15 + 8 unequal charges on the sphere S³ with the Riesz repulsion 1/r²

23 classical particles lie on the unit sphere in ℝ⁴: 15 of kind A with charge q = 1 and 8 of kind B with charge q = 2. A pair at chord distance r has the energy qq′ times 1/r². Enclose the lowest total energy E₀.

Bounds are rounded outwards (lower ones down, upper ones up). Unless stated otherwise, gaps come from the printed bounds, and shares of the gap are rounded so that they add up.

With t = x·y = 1 − r²/2, two unit charges have f(t) = 1/(2 − 2t). The zonal polynomials of S³ are P₁ = t, P₂ = (4t² − 1)/3, P₃ = 2t³ − t, P₄ = (16t⁴ − 12t² + 1)/5, … By the addition theorem, Σ_ij z_i z_j P_k(t_ij) ≥ 0 for any weights z.

First take z = q. Then any h = Σ c_k P_k ≤ f with c₁, c₂, … ≥ 0 gives E₀ ≥ [961c₀ − 47h(1)]/2, as Σq = 31 and Σq² = 47. That is the Delsarte–Yudin problem for M = 961/47 ≈ 20.447 equal particles. If their low multipoles vanished, a particle's partners would have Σ t^j = M⟨t^j⟩ − 1, with the uniform average ⟨t^j⟩, that is −1, 4.1117, −1, 1.5559, −1, 0.5974, … The best h of degree m touches f at the nodes t of their Gauss or Radau rule, with weights w, and proves 23.5 Σ w f. The table uses the unrounded t and w.
m | t (w) | f(t) | lower bound
1 | −0.051 (19.45) | 0.4755 | 217.3
2 | −1 (3.66), 0.169 (15.78) | 0.2500, 0.6015 | 244.6
3 | −0.556 (8.76), 0.362 (10.69) | 0.3213, 0.7838 | 263.03
4 | −1 (1.04), −0.402 (9.28), 0.414 (9.12) | 0.2500, 0.3566, 0.8536 | 266.87
5 | −0.960 (1.27), −0.388 (9.15), 0.417 (9.03) | 0.2551, 0.3604, 0.8575 | 267.01

A single h touches f at the same t for all pairs, whatever their charges. Instead give pairs of the kinds a and b their own h_ab = c_ab + Σ G_k[a, b] P_k ≤ f. If the matrices G_k are positive semidefinite, each multipole term T_k = ½ Σ_ij q_i q_j G_k[a_i, a_j] P_k(t_ij) is nonnegative, and E is a constant plus Σ_pairs qq′(f − h_ab) + Σ T_k. A certificate of degree 4, checked in interval arithmetic, is
h_AA = 0.70179 + 0.9216 P₁ + 0.7796 P₂ + 0.5009 P₃ + 0.1911 P₄
h_AB = 0.68598 + 0.844 P₁ + 0.6583 P₂ + 0.3661 P₃ + 0.1158 P₄
h_BB = 0.66652 + 0.7731 P₁ + 0.5559 P₂ + 0.2696 P₃ + 0.0702 P₄
The G_k pass an exact positivity test, with determinants 0.00015, 2.1×10⁻⁵, 0.0010, 5.6×10⁻⁶. The constant is qq′c_ab for each pair, less ½q² Σ_k G_k[a, a] for each particle:
E₀ ≥ 105 × 0.70179 + 240 × 0.68598 + 112 × 0.66652 − 7.5 × 2.3932 − 16 × 1.6688 = 268.32359.

Semidefinite programs give the best certificates. The middle columns are the dual optimum's nearest shell with at least 0.05 partners, as t (partners), and are uncertified.
degree | A around A | A around B | B around B | lower bound | seconds
1 | −0.017 (14) | −0.051 (15) | −0.085 (7) | 217.4 | 0.05
2 | 0.222 (11.83) | 0.17 (11.58) | 0.114 (6.08) | 244.9 | 0.07
4 | 0.524 (5.53) | 0.414 (7.41) | 0.294 (3.62) | 268.34 | 0.2
5 | 0.552 (4.67) | 0.427 (7.37) | 0.292 (3.51) | 269.265 | 0.1
6 | 0.542 (4.96) | 0.431 (7.05) | 0.306 (3.51) | 269.317 | 0.2
10 | 0.544 (4.66) | 0.431 (7.43) | 0.312 (3.15) | 269.361 | 0.4
18 | 0.544 (4.66) | 0.431 (7.43) | 0.312 (3.15) | 269.361 | 0.7

The best of 800 numerical descents has its nearest pairs in these ranges (up to four in a row).
pairs | t (partners) | energy of all such pairs
A around A | 0.58 to 0.53 (4), −0.12 to −0.17 (6.8), −0.57 to −0.61 (2.4), −0.89 (0.8) | 63.162
A around B | 0.48 to 0.42 (7.5), −0.08 (0.75), −0.28 to −0.38 (4.5), −0.81 to −0.83 (2.25) | 152.178
B around B | 0.35 (0.75), 0.18 (1.5), 0.1 (1.5), −0.41 to −0.45 (2.5) | 54.720
So 269.361 ≤ E₀ ≤ 270.060. Relative to the correlation energy (the 186.9 saved over random positions), the gap is 1.6% with a single h of degree 5, and with matrices 28% at degree 1, 13% at 2, 0.92% at 4, 0.43% at 5, 0.40% at 6, 0.37% at 10 and 0.37% at 18.

From unrounded values, the last gap comes from T₅ (31%), f − h on BB pairs (22%), f − h on AB pairs (12%), T₃ (11%) and other terms, each no larger (24% in all). In the degree-18 certificate, the top eigenvectors of G₁, G₂, …, times the charges, weight a B 1.79, 1.61, 1.37, 1.03, 0.5, −0.83 times as much as an A, against the charge ratio 2.